The second S° level of four bosons on a centre of charge 18, by projecting the repulsion

Four identical spinless bosons of unit mass and charge −1 move around a fixed charge Z = 18. In the continuum and in atomic units, H = Σᵢ(pᵢ²/2 − 18/rᵢ) + Σᵢ<ⱼ 1/rᵢⱼ. The sector S° has L = 0 and odd parity, with multiplets at E₁ ≤ E₂ ≤ …. Enclose E₂.

Bounds and ranges are rounded outwards (lower ends down, upper ends up), with the blocks' levels rounded down. The shares kept and each step's gap come from the printed numbers.

Without repulsion the orbitals lie at −162/n², and S° begins with 1s2p3p4p and 1s2p3d4d at −230.625; 1s2p3p5p and 1s2p3d5d at −226.98. So E₂ ≥ −230.625. As Z → ∞ the second level becomes 93.3% 1s2p3d4d and 6.7% 1s2p3p4p. The hydrogenic Slater integrals of 1s2p3d4d, in units of Z, are F⁰ = 59/243, G¹ = 112/2187 for 1s2p; F⁰ = 1819/16384, G² = 81/65536 for 1s3d; F⁰ = 121973/1953125, G² = 32192/48828125 for 1s4d; F⁰ = 207677/1953125, F² = 14502/390625, G¹ = 0.03737, G³ = 0.02180 for 2p3d; F⁰ = 14233/236196, F² = 773/59049, G¹ = 19120/1594323, G³ = 3920/531441 for 2p4d; F⁰ = 0.05330, F² = 0.01800, F⁴ = 0.009452, G⁰ = 0.005230, G² = 0.007196, G⁴ = 0.005864 for 3d4d.

For a projector P on pair functions, Cauchy–Schwarz gives 1/r₁₂ ≥ P(P r₁₂ P)⁻¹P (Bazley). With a single function this replaces ⟨1/r₁₂⟩ by 1/⟨r₁₂⟩. At Z = 18 the six pairs of 1s2p3d4d S° are:
pair | number | ⟨1/r₁₂⟩ | ⟨r₁₂⟩ | share kept
1s2p P° | 1 | F⁰ + G¹/3 = 4.678 | 0.2838 | 75%
1s3d D | 1 | F⁰ + G²/5 = 2.003 | 0.5894 | 85%
1s4d D | 1 | F⁰ + G²/5 = 1.126 | 1.170 | 76%
2p3d D° | 1 | F⁰ − F²/5 − G¹/5 + 3G³/35 = 1.679 | 0.6751 | 88%
2p4d D° | 1 | F⁰ − F²/5 − G¹/5 + 3G³/35 = 1.006 | 1.211 | 82%
3d4d Pᵉ | 1 | F⁰ + F²/7 − 4F⁴/21 − G⁰ − G²/7 + 4G⁴/21 = 0.8807 | 1.313 | 86%
Summed over pairs, that keeps 9.14 of a repulsion of 11.4. With 1s2p3p4p mixed in, the first-order repulsion is 0.63354Z = 11.4.

Let P cover all pairs from 1s, 2p–4p, 3d–4d, so that a boson outside this set feels no repulsion. Lower all omitted orbitals of each l to the first of them, written for instance ≥5p (Fox). This comparison Hamiltonian splits into blocks. The inner block, with all four in the set, has 26 states, starting at −221.604 and −220.983. The others have infinitely degenerate levels. Here are the lowest few, one for each symmetry of the core, which is named by its largest component:
1s2p3p Pᵉ + ≥5p: −213.806 − 162/25 ≥ −220.286
1s2p3d D° + ≥5d: −213.449 − 162/25 ≥ −219.929
1s2p P° + ≥4f, ≥4f: −198.746 − 162/16 − 162/16 ≥ −218.996
1s3d4d Fᵉ + ≥4f: −186.682 − 162/16 ≥ −196.807
No such block undercuts −220.983, so E₂ ≥ −220.983.

Next we add hydrogenic shells or compact orbitals r^(l+j) exp(−14.4r), j = 0, 1, …, whose one-boson levels are also replaced by lower bounds. Compact (1,1) means one s and one p in all. At each step E₂ lies above the lesser of the two block columns, and below full CI in the same orbitals, all verified in interval arithmetic. Gaps are relative to 10.861, the best CI energy's rise above −230.625, and times leave out the integrals and the other moves.
step | added | states | inner block's second level | lowest other block | CI | gap | seconds | other moves tried, and their gaps
1 | 1s, 2p–4p, 3d–4d | 26 | −220.983 | Pᵉ + ≥5p at −220.286 | −219.339 | 15% | 0.08 | –
2 | compact (1,1) | 64 | −220.532 | Pᵉ + ≥5p at −219.623 | −219.402 | 10% | 0.03 | 5p, 5d: 12%
3 | compact (2,2,1) | 240 | −220.209 | Pᵉ + ≥5p at −219.356 | −219.464 | 6.9% | 0.09 | 5p, 5d: 7.1%
4 | 5p, 5d | 592 | −220.132 | P° + ≥4f, ≥4f at −218.384 | −219.701 | 4.0% | 0.2 | compact (3,3,2,1): 4.7%; 4f: 6.7%
5 | compact (3,3,2,1) | 1735 | −219.989 | P° + ≥4f, ≥4f at −218.336 | −219.726 | 2.4% | 0.2 | 6p, 6d: 3.5%; 4f: 3.8%
6 | compact (5,4,3,2) | 4336 | −219.928 | P° + ≥4f, ≥4f at −218.311 | −219.742 | 1.7% | 0.4 | 6p, 6d: 2.1%; 4f: 2.2%
7 | compact (7,6,5,4,3) | 24622 | −219.862 | P° + ≥4f, ≥4f at −218.283 | −219.758 | 0.96% | 3.9 | 6p, 6d: 1.5%; 4f: 1.5%
8 | 4f | 29435 | −219.837 | Pᵉ + ≥6p at −217.211 | −219.760 | 0.71% | 3.4 | 6p, 6d: 0.90%
9 | 6p, 6d | 38861 | −219.835 | Pᵉ + ≥7p at −216.018 | −219.764 | 0.65% | 4.3 | 5f: 0.70%
Thus −219.835 ≤ E₂ ≤ −219.764, from step 9.

These diagnostics are uncertified, and use unrounded values. The last CI state's repulsion of 10.3 comes mainly from the pair symmetries below. The fourth column is the share that the projection misses in each step's own CI state. The last is how far the second inner level, whichever state that then is, falls if this symmetry's repulsion is dropped.
symmetry | pairs | repulsion | missed at steps 1–9 | fall
P° | 1.13 | 4.52 | 18%, 6.5%, 3.5%, 3.5%, 2.4%, 1.8%, 1.2%, 1.2%, 1.2% | 4.60
D | 1.87 | 2.60 | 14%, 14%, 3.6%, 1.8%, 0.49%, 0.27%, 0.10%, 0.081%, 0.079% | 0.387
D° | 1.87 | 2.24 | 9.9%, 9.8%, 5.5%, 3.3%, 1.4%, 0.74%, 0.26%, 0.077%, 0.074% | 0.385
Pᵉ | 1.13 | 0.948 | 11%, 10%, 8.2%, 4.6%, 4.4%, 4.1%, 3.0%, 0.72%, 0.71% | 0.798
In all 0.064 is missed, 84% of it in P° pairs, against a last gap of 0.071. Traces aside, the CI state (in brackets, the inner block's) has 1.000 (1.000) s, 1.134 (1.123) p and 1.865 (1.877) d bosons, and in unscreened orbitals it includes 86.0% (86.6%) 1s2p3d4d, 6.0% (5.5%) 1s2p3p4p, 5.6% (5.4%) 1s2p3d5d and 0.56% (0.50%) 1s2p3p5p.

Only a core of unnatural parity couples with a free boson to S°. The S° continuum starts at the lowest Pᵉ level of three bosons, which a separate calculation puts in [−212.643, −212.641]. So E₂ is bound by 7.121 to 7.194. Step 9's other eigenvalues put E₁ in [−220.250, −220.172]. With the inner block's next level in place of its second, the lower bound on E₃ first clears −219.764 at step 2, with −219.623, and reaches −217.455 at step 9, which proves E₃ − E₂ ≥ 2.309.

Beyond first order, Δ = E₂ + (205/288)Z² − 0.63354Z lies in [−0.614, −0.542]. Projection and CI at other charges give:
Z = 6 (1s, 2p–8p, 3d–7d, 4f–5f, 5g + 25 compact): E₂ in [−22.381, −22.368], Δ in [−0.558, −0.544]
Z = 10 (1s, 2p–5p, 3d–5d, 4f–5f + 25 compact): E₂ in [−65.421, −65.389], Δ in [−0.576, −0.543]